A quantum dot of 14 unit cubes in two layers

Layer 1:
A B C ·
D E F ·
G H I J

Layer 2:
· · · ·
K L · ·
M N · ·

Layers are stacked along z, with x to the right and y up the page. Bound the lowest eigenvalue λ of the continuum −∇² in the union of A to N, with ψ = 0 on its surface. Which shared faces matter most to the lower bound?

Bounds are rounded outwards (lower ones down, upper ones up). Gaps and losses come from the printed bounds.

Enlarging the dot lowers λ, so the enclosing 4×3×2 box gives λ ≥ π²(1/16 + 1/9 + 1/4) ≥ 4.180. The ball of the same volume 14, with a radius just under 1.4952, lies lower too (Faber–Krahn), so λ ≥ π²/1.4952² ≥ 4.414. Along a wall-to-wall chord of length ℓ, the kinetic energy is at least π²/ℓ² per unit probability. Summed over the axis-parallel chords through a point, 1/ℓ² is 1/16 + 1/9 + 1/4 = 61/144 in G and H; 1/9 + 1/9 + 1/4 = 17/36 in D and E; 1/4 + 1/4 + 1/4 = 3/4 in K, L, M and N; 1/16 + 1/9 + 1 = 169/144 in I; 1/9 + 1/9 + 1 = 11/9 in A, B, C and F; 1/16 + 1 + 1 = 33/16 in J. So λ ≥ 61π²/144 ≥ 4.180.

A plane section, which costs at least its own lowest level (certified separately), can replace two of the chords. Each cube then pays for its section and for the chord normal to it.

normal | sections and their lower bounds | a cheapest cube | λ ≥
x | ADGKM, BEHLN 4.69; CFI 10.96; J 19.73 | G: 4.69 + π²/16 | 5.30
y | GHIJMN, DEFKL 4.69; ABC 10.96 | D: 4.69 + π²/9 | 5.78
z | ABCDEFGHIJ 2.17; KLMN 4.93 | D: 2.17 + π²/4 | 4.63

The inscribed 2×2×2 box DEGHKLMN gives λ ≤ 3π²/4 ≤ 7.403. A better trial state mixes the normalized ground states of two boxes, each extended by zero: u₁ on DEGHKLMN (2×2×2, level 7.403) and u₂ on ABCDEFGHI (3×3×1, level 12.07). Where they overlap, (∫uᵢuⱼ, ∫∇uᵢ·∇uⱼ) is (0.394, 1.84) for u₁u₂. These are rounded to the safe side, and ψ = 5u₁ + u₂ has ∫ψ² ≥ 29.94 and ∫|∇ψ|² ≤ 215.545, so λ ≤ 7.200.

Hersch's method gives each shared face its own number p, and adds p∫ψ² over that face to the energy on one side and −p∫ψ² on the other, which changes nothing in total. Each cube then separates into intervals with these Robin coefficients at their ends (∞ at walls), and λ is at least the lowest cube's level. The table gives each interval's two coefficients and its ground state, with rounded constants and coordinates measured within the cube, and adds up the exact levels, each rounded down.

cube | x ends: ground state | y | z | level ≥
A | (∞, −0.3): sin(1.35x) | (−2.3, ∞): sinh(2.25(1−y)) | (∞, ∞): sin(πz) | 1.82 − 5.06 + 9.86 = 6.62
B | (0.3, 1.5): cos(1.16x − 0.25) | (−2.2, ∞): sinh(2.14(1−y)) | (∞, ∞): sin(πz) | 1.35 − 4.58 + 9.86 = 6.63
C | (−1.5, ∞): sinh(1.29(1−x)) | (−1.5, ∞): sinh(1.29(1−y)) | (∞, ∞): sin(πz) | −1.66 − 1.66 + 9.86 = 6.54
D | (∞, −0.2): sin(1.43x) | (0.2, 2.3): sin(1.24(1−y) + 0.49) | (∞, 0.3): sin(1.74z) | 2.05 + 1.53 + 3.03 = 6.61
E | (0.2, 2.1): sin(1.21(1−x) + 0.52) | (0.2, 2.2): sin(1.22(1−y) + 0.51) | (∞, 0.7): sin(1.92z) | 1.46 + 1.49 + 3.68 = 6.63
F | (−2.1, ∞): sinh(2.03(1−x)) | (0.2, 1.5): cos(1.11y − 0.18) | (∞, ∞): sin(πz) | −4.12 + 1.23 + 9.86 = 6.97
G | (∞, −0.2): sin(1.43x) | (∞, −0.2): sin(1.43y) | (∞, 0): sin(πz/2) | 2.05 + 2.05 + 2.46 = 6.56
H | (0.2, 2.3): sin(1.24(1−x) + 0.49) | (∞, −0.2): sin(1.43y) | (∞, 0.3): sin(1.74z) | 1.53 + 2.05 + 3.03 = 6.61
I | (−2.3, 3.6): sinh(2.29(1−x) + 0.75) | (∞, −0.2): sin(1.43y) | (∞, ∞): sin(πz) | −5.25 + 2.05 + 9.86 = 6.66
J | (−3.6, ∞): sinh(3.59(1−x)) | (∞, ∞): sin(πy) | (∞, ∞): sin(πz) | −12.93 + 9.86 + 9.86 = 6.79
K | (∞, −0.2): sin(1.43x) | (0.2, ∞): sin(1.69(1−y)) | (−0.3, ∞): sin(1.35(1−z)) | 2.05 + 2.85 + 1.82 = 6.72
L | (0.2, ∞): sin(1.69(1−x)) | (0.2, ∞): sin(1.69(1−y)) | (−0.7, ∞): sin(0.921(1−z)) | 2.85 + 2.85 + 0.84 = 6.54
M | (∞, −0.2): sin(1.43x) | (∞, −0.2): sin(1.43y) | (0, ∞): cos(πz/2) | 2.05 + 2.05 + 2.46 = 6.56
N | (0.2, ∞): sin(1.69(1−x)) | (∞, −0.2): sin(1.43y) | (−0.3, ∞): sin(1.35(1−z)) | 2.85 + 2.05 + 1.82 = 6.72

Hence λ ≥ 6.54, set by C and L, which beats the planes' 5.78. Subdividing tightens this. Each row below uses the optimal p on its grid for the lower bound, and Rayleigh–Ritz with piecewise triquadratic functions for the upper one. Graded parts grow as 1:3:5 from both ends.

parts per side | numbers p | functions | lower | upper | gap/upper | time
1 | 21 | 45 | 6.63 | 7.01 | 5.4% | 9 ms
2 equal | 252 | 595 | 6.73 | 6.93 | 2.9% | 40 ms
4 equal | 2352 | 5895 | 6.818 | 6.907 | 1.3% | 0.5 s
4 graded | 2352 | 5895 | 6.840 | 6.902 | 0.90% | 0.5 s
6 graded | 8316 | 21275 | 6.866 | 6.898 | 0.46% | 5.1 s

The undivided cubes give 6.638 with optimal p. Here one face at a time is held at p = 0, a plain Neumann cut, and the others are re-optimized.

face | size of its best p | λ ≥ | loss
B–E | 2.18 | 6.346 | 0.292
E–F | 2.17 | 6.347 | 0.291
A–D | 2.33 | 6.457 | 0.181
H–I | 2.31 | 6.457 | 0.181
E–L | 0.70 | 6.463 | 0.175
H–N | 0.32 | 6.614 | 0.024
D–K | 0.32 | 6.615 | 0.023
B–C | 1.49 | 6.626 | 0.012
C–F | 1.48 | 6.626 | 0.012
D–E or E–H | 0.19 | 6.627 | 0.011
K–L or L–N | 0.22 | 6.628 | 0.010
M–N or K–M | 0.20 | 6.631 | 0.007
G–H or D–G | 0.17 | 6.633 | 0.005
I–J | 3.62 | 6.636 | 0.002

No other face costs more than the last row. The largest p, 3.62 at I–J, isn't the most needed: its two cubes hold 0.5% of the best trial state, and those of B–E hold 19%.